Densest packings on the NbO net that avoid given separations

The infinite NbO net consists of the integer points (x, y, z) with one or two odd coordinates, with metric R² = x² + y² + z². Each site has an occupation n = 0 or 1. Pairs fall into symmetry classes, and no two particles may form a pair of an excluded class.

class | R² | example | pairs per site
1 | 1 | (1,0,0) to (1,1,0) | 2
2 | 2 | (1,0,0) to (0,1,0) | 4
3 | 3 | (1,1,0) to (0,0,1) | 4
4 | 4 | (0,1,0) to (2,1,0), a site at its midpoint | 2

Bound the greatest density θ of this hard-core gas, over all configurations, when the excluded classes are {1}, {1, 2}, {1, 2, 3} or {1, 2, 3, 4}.

An inequality that holds in every state of a small cluster can be averaged over all the cluster's symmetry images. That makes it a linear constraint on θ = ⟨n⟩ in any configuration, periodic or not. Below, a, b, c, … are the values on a cluster's sites, in order, and brackets give the classes of their pairs.

Excluding {1}.
On the pair a (1,0,0), b (1,1,0) [excluded], ⟨(1−a)(1−b)⟩ = 1 − 2θ ≥ 0. Hence θ ≤ 1/2.
With particles only where x + y + z ≡ 0 mod 2 (6-site cell, space group Pm-3m), θ = 1/2 is attained.

Excluding {1, 2}.
On the right triangle a (1,0,0), b (0,1,0), c (1,1,0) [all pairs excluded], only one particle fits, so 1 − 3θ ≥ 0. Hence θ ≤ 1/3.
With particles only where x + y ≡ 0 mod 2 (3-site cell, space group I4/mmm), θ = 1/3 is attained.

Excluding {1, 2, 3}.
On the octahedron a (1,0,0), b (0,1,0), c (1,1,0), d (0,0,1), e (1,0,1), f (0,1,1) [all pairs excluded], only one particle fits, so 1 − 6θ ≥ 0. Hence θ ≤ 1/6.
With particles only at (0,1,0), with periods (2,0,0), (0,2,0), (0,0,2) (6-site cell, space group P4/mmm), θ = 1/6 is attained.

Excluding {1, 2, 3, 4}.
On a (0,0,−1), b (1,0,−1), c (0,1,−1), d (0,−1,0), e (1,−1,0), f (−1,0,0), g (1,0,0), k (−1,1,0), l (0,1,0), m (1,1,0), o (2,1,0), p (1,2,0), r (0,−1,1), s (−1,0,1), t (0,0,1), u (1,0,1), v (2,0,1), w (0,1,1), β (2,1,1), γ (0,2,1), ζ (1,2,1), η (1,0,2), κ (0,1,2), ξ (1,1,2), add these lines, whose means follow the arrows:
  −2(b + c + e + k + o + p + r + s + v + γ + η + κ) − 9(g + l + m + t + u + w) → −78θ
  2(bp + bv + co + cγ + eo + eη + kp + kκ + rv + rκ + sγ + sη) + bt + ct + el + gk + gs + lr + mη + mκ + ow + pu + uγ + vw − 3(ar + as + bf + cd + dk + ef + oξ + pξ + vζ + βγ + βκ + ζη) → 0, in a further class 5, with R² = 5
  bw + cu + ew + gγ + gκ + ku + lv + lη + mr + ms + ot + pt − (bk + br + ce + cs + es + kr + oγ + oη + pv + pκ + vκ + γη) → 0, in a further class 6, with R² = 6
Over 646 allowed states the least sum is −10, so 5 − 39θ ≥ 0. Hence θ ≤ 5/39.
With particles only at (1,2,0), (3,2,0), (0,0,1), (2,1,2), (2,3,2), (0,0,3), with periods (4,0,0), (0,4,0), (0,0,4) (48-site cell, space group Pm-3n), θ = 1/8, which is 1/312 short.

excluded classes | sites in the largest cluster that the bound uses | upper bound | packing's density | gap relative to that density
{1} | 2 | 1/2 | 1/2 | 0
{1, 2} | 3 | 1/3 | 1/3 | 0
{1, 2, 3} | 6 | 1/6 | 1/6 | 0
{1, 2, 3, 4} | 24 | 5/39 | 1/8 | 2.6%